Shifting the density of four strictly correlated dipoles on 9 sites of a triangular lattice

A finite lattice model has four dipoles, at most one per site. Along two unit vectors at 60°, the sites are A (3,0), B (1,1), C (2,1), D (3,1), E (0,2), F (1,2), G (2,2), H (0,3), J (1,3):

      A
   B C D
  E F G
   H J

The dipolar pair energy 200/r³ is rounded to w = 200, 38, 25, 11, 7 at squared distances r² = 1, 3, 4, 7, 9. For 0 ≤ x ≤ 0.9 the mean occupations are ρ = A 0.3, B 0.5, C 0.9 − x, D x, E 0.4, F 1 − x, G 0.5, H x, J 0.4. A plan is a mixture of configurations (lists of occupied sites) with these means, and V(x) is the least mean repulsion of any plan.

The pair energies are
   B   C   D   E   F   G   H   J
A 38 200 200  11  25  38   7  11
B    200  25 200 200  38  38  25
C        200  38 200 200  25  38
D             11  38 200  11  25
E                200  25 200  38
F                    200 200 200
G                         38 200
H                            200

Lower bounds. For a potential u on the sites, let c be the least of repulsion minus summed u over the 126 configurations. Averaging over a plan gives V(x) ≥ c + Σ u_i ρ_i(x), a line of slope u_D + u_H − u_C − u_F. Each u below is optimal at the stated x, and a configuration that attains c is in brackets.
1. At x = 0, u = (3, 192, 502, 16, 17, 499, 192, 0, 17) has c = 539 − 886 = −347 (ABFG) and Σuρ = 1157.3 − 985x, so V ≥ 810.3 − 985x.
2. At x = 0.9, u = (0, 28, 54, 166, 163, 216, 57, 163, 31) has c = 296 − 360 = −64 (ADEJ) and Σuρ = 384.7 + 59x, so V ≥ 320.7 + 59x.
3. Lines 1 and 2 cross at x ≈ 0.47, where u = (0, 181, 342, 128, 168, 492, 305, 177, 178) has c = 197 − 663 = −466 (ABGH) and Σuρ = 1181.2 − 529x, so V ≥ 715.2 − 529x.
4. Lines 1 and 3 cross at x ≈ 0.21, where u = (0, 176, 364, 123, 136, 487, 299, 123, 150) has c = 539 − 962 = −423 (ABFG) and Σuρ = 1166.5 − 605x, so V ≥ 743.5 − 605x.
5. Lines 2 and 3 cross at x ≈ 0.67, where u = (0, 58, 207, 153, 180, 369, 207, 303, 181) has c = 197 − 568 = −371 (ABGH) and Σuρ = 832.2 − 120x, so V ≥ 461.2 − 120x.
6. Lines 1 and 4 cross at x ≈ 0.18, where u = (82, 271, 555, 109, 122, 473, 285, 0, 136) has c = 539 − 1111 = −572 (ABFG) and Σuρ = 1378.3 − 919x, so V ≥ 806.3 − 919x.
7. Lines 3 and 4 cross at x ≈ 0.37, where u = (0, 154, 342, 101, 114, 465, 277, 123, 150) has c = 539 − 896 = −357 (ABFG) and Σuρ = 1093.9 − 583x, so V ≥ 736.9 − 583x.
8. Lines 3 and 5 cross at x ≈ 0.62, where u = (0, 181, 330, 153, 180, 492, 330, 303, 304) has c = 197 − 814 = −617 (ABGH) and Σuρ = 1238.1 − 366x, so V ≥ 621.1 − 366x.
9. Lines 2 and 5 cross at x ≈ 0.78, where u = (0, 31, 180, 153, 153, 342, 180, 276, 154) has c = 197 − 487 = −290 (ABGH) and Σuρ = 732.3 − 93x, so V ≥ 442.3 − 93x.
10. Lines 1 and 6 cross at x ≈ 0.06, where u = (0, 189, 473, 13, 40, 496, 189, 23, 40) has c = 539 − 874 = −335 (ABFG) and Σuρ = 1142.7 − 933x, so V ≥ 807.7 − 933x.
11. Lines 3 and 7 cross at x ≈ 0.40, where u = (0, 180, 342, 127, 166, 491, 303, 175, 176) has c = 197 − 658 = −461 (ABGH) and Σuρ = 1177.1 − 531x, so V ≥ 716.1 − 531x.
12. Lines 3 and 8 cross at x ≈ 0.58, where u = (0, 181, 330, 153, 180, 492, 330, 189, 190) has c = 197 − 700 = −503 (ABGH) and Σuρ = 1192.5 − 480x, so V ≥ 689.5 − 480x.
13. Lines 3 and 12 cross at x ≈ 0.52, where u = (0, 181, 342, 153, 168, 492, 330, 177, 178) has c = 197 − 688 = −491 (ABGH) and Σuρ = 1193.7 − 504x, so V ≥ 702.7 − 504x.

Upper bounds. At both ends, and wherever the highest line changes, a plan attains it:
x = 0: 0.3 BCFJ + 0.3 CEFG + 0.1 ABFG + 0.1 ACEF + 0.1 ACFJ + 0.1 BCFG costs 0.3·863 + 0.3·863 + 0.1·539 + 0.1·674 + 0.1·674 + 0.1·1038 = 810.3.
Lines 1 and 10, x = 2.6/52 = 0.05: 0.3 BCFJ + 0.3 CEFG + 0.15 ABFG + 0.1 ACFJ + 0.05 ACEF + 0.05 BCGH + 0.05 CDEF costs 0.3·863 + 0.3·863 + 0.15·539 + 0.1·674 + 0.05·674 + 0.05·539 + 0.05·687 = 761.05.
Lines 10 and 6, x = 1.4/14 = 0.1: 0.2 ABFG + 0.2 BCFJ + 0.2 CEFG + 0.1 ACFJ + 0.1 BCGH + 0.1 CDEF + 0.1 CEFJ costs 0.2·539 + 0.2·863 + 0.2·863 + 0.1·674 + 0.1·539 + 0.1·687 + 0.1·714 = 714.4.
Lines 6 and 4, x = 62.8/314 = 0.2: 0.3 ABFG + 0.3 CEFJ + 0.2 BCGH + 0.1 CDEF + 0.1 CDFJ costs 0.3·539 + 0.3·714 + 0.2·539 + 0.1·687 + 0.1·701 = 622.5.
Lines 4 and 7, x = 6.6/22 = 0.3: 0.2 ABFG + 0.2 BCGH + 0.2 CEFJ + 0.1 AEFG + 0.1 BDFJ + 0.1 CDEJ + 0.1 CDFH costs 0.2·539 + 0.2·539 + 0.2·714 + 0.1·499 + 0.1·513 + 0.1·350 + 0.1·674 = 562.
Lines 7 and 11, x = 20.8/52 = 0.4: 0.2 AEFG + 0.2 BCGH + 0.2 BDFJ + 0.1 ABGH + 0.1 CDEJ + 0.1 CDFH + 0.1 CEFJ costs 0.2·499 + 0.2·539 + 0.2·513 + 0.1·197 + 0.1·350 + 0.1·674 + 0.1·714 = 503.7.
Lines 11 and 3, x = 0.9/2 = 0.45: 0.2 BCGH + 0.2 CDEJ + 0.15 AEFG + 0.15 BDFJ + 0.1 AFGH + 0.1 BDFH + 0.05 ABGH + 0.05 CEFJ costs 0.2·539 + 0.2·350 + 0.15·499 + 0.15·513 + 0.1·508 + 0.1·512 + 0.05·197 + 0.05·714 = 477.15.
Lines 3 and 13, x = 12.5/25 = 0.5: 0.2 BDFJ + 0.2 CDEJ + 0.1 ABGH + 0.1 AEFG + 0.1 AFGH + 0.1 BCGH + 0.1 BDFH + 0.1 CEGH costs 0.2·513 + 0.2·350 + 0.1·197 + 0.1·499 + 0.1·508 + 0.1·539 + 0.1·512 + 0.1·526 = 450.7.
Lines 13 and 12, x = 13.2/24 = 0.55: 0.2 BDFJ + 0.2 CDEJ + 0.15 ABGH + 0.15 CEGH + 0.1 AFGH + 0.1 BDFH + 0.05 AEFG + 0.05 BDGH costs 0.2·513 + 0.2·350 + 0.15·197 + 0.15·526 + 0.1·508 + 0.1·512 + 0.05·499 + 0.05·350 = 425.5.
Lines 12 and 8, x = 68.4/114 = 0.6: 0.2 ABGH + 0.2 CDEJ + 0.1 AFGH + 0.1 BDFH + 0.1 BDFJ + 0.1 BDGH + 0.1 CEGH + 0.1 DEFJ costs 0.2·197 + 0.2·350 + 0.1·508 + 0.1·512 + 0.1·513 + 0.1·350 + 0.1·526 + 0.1·512 = 401.5.
Lines 8 and 5, x = 159.9/246 = 0.65: 0.2 ABGH + 0.2 CDEJ + 0.15 BDGH + 0.15 DEFJ + 0.1 AFGH + 0.1 BDFH + 0.05 BDHJ + 0.05 CEGH costs 0.2·197 + 0.2·350 + 0.15·350 + 0.15·512 + 0.1·508 + 0.1·512 + 0.05·324 + 0.05·526 = 383.2.
Lines 5 and 9, x = 18.9/27 = 0.7: 0.2 BDGH + 0.2 CDEJ + 0.1 ABGH + 0.1 AEGH + 0.1 AFGH + 0.1 BDFH + 0.1 BDHJ + 0.1 DEFJ costs 0.2·350 + 0.2·350 + 0.1·197 + 0.1·319 + 0.1·508 + 0.1·512 + 0.1·324 + 0.1·512 = 377.2.
Lines 9 and 2, x = 121.6/152 = 0.8: 0.3 BDGH + 0.2 AEGH + 0.2 BDHJ + 0.1 ADFH + 0.1 CDEJ + 0.1 DEFJ costs 0.3·350 + 0.2·319 + 0.2·324 + 0.1·481 + 0.1·350 + 0.1·512 = 367.9.
x = 0.9: 0.3 BDHJ + 0.2 BDGH + 0.2 DEGH + 0.1 ADEJ + 0.1 ADFH + 0.1 AEGH costs 0.3·324 + 0.2·350 + 0.2·485 + 0.1·296 + 0.1·481 + 0.1·319 = 373.8.
Mixing neighbouring plans attains it in between, so V is exact throughout. Its greatest sag below its end-to-end chord is 118.05, and relative to that the largest gap was 101% with 2 lines, 17% with 3 or 4, 6.4% with 5, 6.0% with 6 or 7, 2.2% with 8 to 11 and 0.52% with 12.

At a kink two potentials are optimal, so their difference stops a combination of counts n from fluctuating:
x | slope | in every optimal plan
0.05 | −985 → −933 | n(EHJ) − n(C) = 0
0.1 | −933 → −919 | 2n(DGJ) − 15n(FH) = −13
0.2 | −919 → −605 | 109n(H) − 96n(A) − 109n(B) − 205n(C) = −205, and also n(AC) = 1
0.3 | −605 → −583 | n(AHJ) = 1
0.4 | −583 → −531 | n(EH) − n(AC) = 0
0.45 | −531 → −529 | 2n(AC) + n(BDF) = 3
0.5 | −529 → −504 | n(DG) = 1
0.55 | −504 → −480 | n(EHJ) − n(C) = 1
0.6 | −480 → −366 | n(HJ) = 1
0.65 | −366 → −120 | n(ADEH) = 2
0.7 | −120 → −93 | n(AD) = 1
0.8 | −93 → 59 | 139n(D) + 136n(E) + 126n(A) + 123n(B) + 13n(H) + 3n(GJ) = 278, and also n(DEH) = 2
For any bias b between −919 and −605, V(x) − bx is least at x = 0.2.